Band bottom of a hexagonal array of antidots with space group P6₂22

A particle in the infinite continuum has H = −∇²/(4π²) + V. The cell is spanned by two unit vectors 120° apart and a perpendicular one of length 1.6. With centres in fractional coordinates, V = 4 in balls of radius 0.24 centred at (0, 1/2, 0.45), (0, 1/2, 53/60), (1/2, 0, 13/60), (1/2, 0, 47/60), (1/2, 1/2, 7/60) and (1/2, 1/2, 0.55); and V = 0 elsewhere. Bound its least energy E₀.

Bounds are rounded outwards (lower ones down, upper ones up), and each term in a sum's upper bound is rounded up. Percentage widths come from the printed numbers.

The balls fill f = 6×(4π/3)×0.24³/(1.6×√3/2) ≈ 0.25074 of the cell. So ⟨V⟩ ≈ 1.00296, its variance is σ² ≈ 3.0059, and 0 ≤ E₀ ≤ 1.003. Wave vectors are listed in the reciprocal basis, so exp(2πi G·r) is periodic for integers G = (h, j, l), and |G|² = (4/3)[h² + hj + j² + (75/256)l²]. The ground state is periodic, and every wave but the constant has kinetic energy t = |G|² ≥ 0.390625. Temple's bound fails, since 0.390625 doesn't exceed ⟨V⟩. Capping all those t at 0.390625 lowers H to 0.390625 + V minus 0.390625 times the projector on the constant. So E is a lower bound if 0.390625 + V − E is positive, with harmonic mean at least 0.390625. At E = 0.091 that mean is 1/(0.25074/4.299625 + 0.74926/0.299625) ≈ 0.3908.

The Fourier coefficients are V(G) = V f F S, where F = 3(sin x − x cos x)/x³ at x = 2π|G| × radius, and S is the mean of exp(−2πi G·r) over the centres. Let w sum |V(G)|² over a set of equivalent G, so that by Parseval the w total σ². Among the first shells, it vanishes for (0, 0, 1) and (0, 0, 2). Off the constant, H ≥ t, so by the Schur complement any E below 0.390625 with Σ w/(t − E) ≤ ⟨V⟩ − E is a lower bound. Try E = −0.003, with F and w calculated from unrounded values:

G | count | t | x | F | S | w | w/(t + 0.003) ≤
(1, 0, 0) | 6 | 4/3 | 1.74 | 0.728 | −0.333 | 0.3553 | 0.2659
(1, 0, 1) | 12 | 331/192 | 1.98 | 0.659 | −0.069 + 0.120i | 0.1007 | 0.0584
(1, 0, 2) | 12 | 139/48 | 2.57 | 0.479 | 0.305 + 0.527i | 1.0265 | 0.3542
(0, 0, 3) | 2 | 225/64 | 2.83 | 0.398 | −0.588 | 0.110 | 0.0313
(1, 1, 0) | 6 | 4 | 3.02 | 0.341 | −0.333 | 0.0779 | 0.0195
(1, 1, 1) | 12 | 281/64 | 3.16 | 0.299 | −0.069 − 0.120i | 0.0207 | 0.0048

The remaining 1.3148, or 44% of σ², has t ≥ 931/192 and adds at most 0.2710. The total, 1.0051, is under ⟨V⟩ − E ≥ 1.0059, so E₀ ≥ −0.003, which is worse than 0.091, and even than min V.

Now keep all waves below t = Λ, and write [g] for a function's matrix in them. Schur's bound subtracts ([V²] − [V]²)/(Λ − E) from [V]. Capping the kinetic energy at Λ replaces [V] by [1/(Λ + V − E)]⁻¹ − Λ + E, since a positive g is at least [1/g]⁻¹. Either way, E is a lower bound if t plus that matrix has no eigenvalue below E.

waves | Λ | Ritz (upper) | Schur | capped | width/(⟨V⟩ − E₀) | time
1 | 0.391 | 1.01 | −1.07 | 0.09 | 184% | 6 ms
23 | 2.90 | 0.67 | 0.08 | 0.40 | 54% | 8 ms
43 | 4.39 | 0.531 | 0.387 | 0.443 | 18% | 12 ms
135 | 8.85 | 0.519 | 0.458 | 0.475 | 8.8% | 79 ms
391 | 52/3 | 0.507 | 0.489 | 0.491 | 3.2% | 0.8 s
989 | 31.1 | 0.5042 | 0.4966 | 0.4971 | 1.4% | 12 s

So 0.4971 ≤ E₀ ≤ 0.5042. The table's percentages take ⟨V⟩ − E₀ as 0.49876. From 135 waves on, the width falls about as Λ^−1.5. The Ritz state has kinetic energy 0.27, and 6.0% of its weight in the balls, which fill 25%.

Second-order perturbation theory has Σw/t ≈ 0.2665 + 0.0584 + 0.3545 + 0.0313 + 0.0195 + 0.0047, plus at most 0.2712. Its energy, in [−0.004, 0.269], is provably too low.

At other strengths:

V scaled by | ⟨V⟩ | capped, one wave | E₀ from 391 waves
−1 | −1.003 | −3.715 | [−2.062, −2.012]
0.25 | 0.251 | 0.074 | [0.2031, 0.2050]
1 | 1.003 | 0.091 | [0.491, 0.507]
4 | 4.012 | 0.096 | [0.739, 0.800]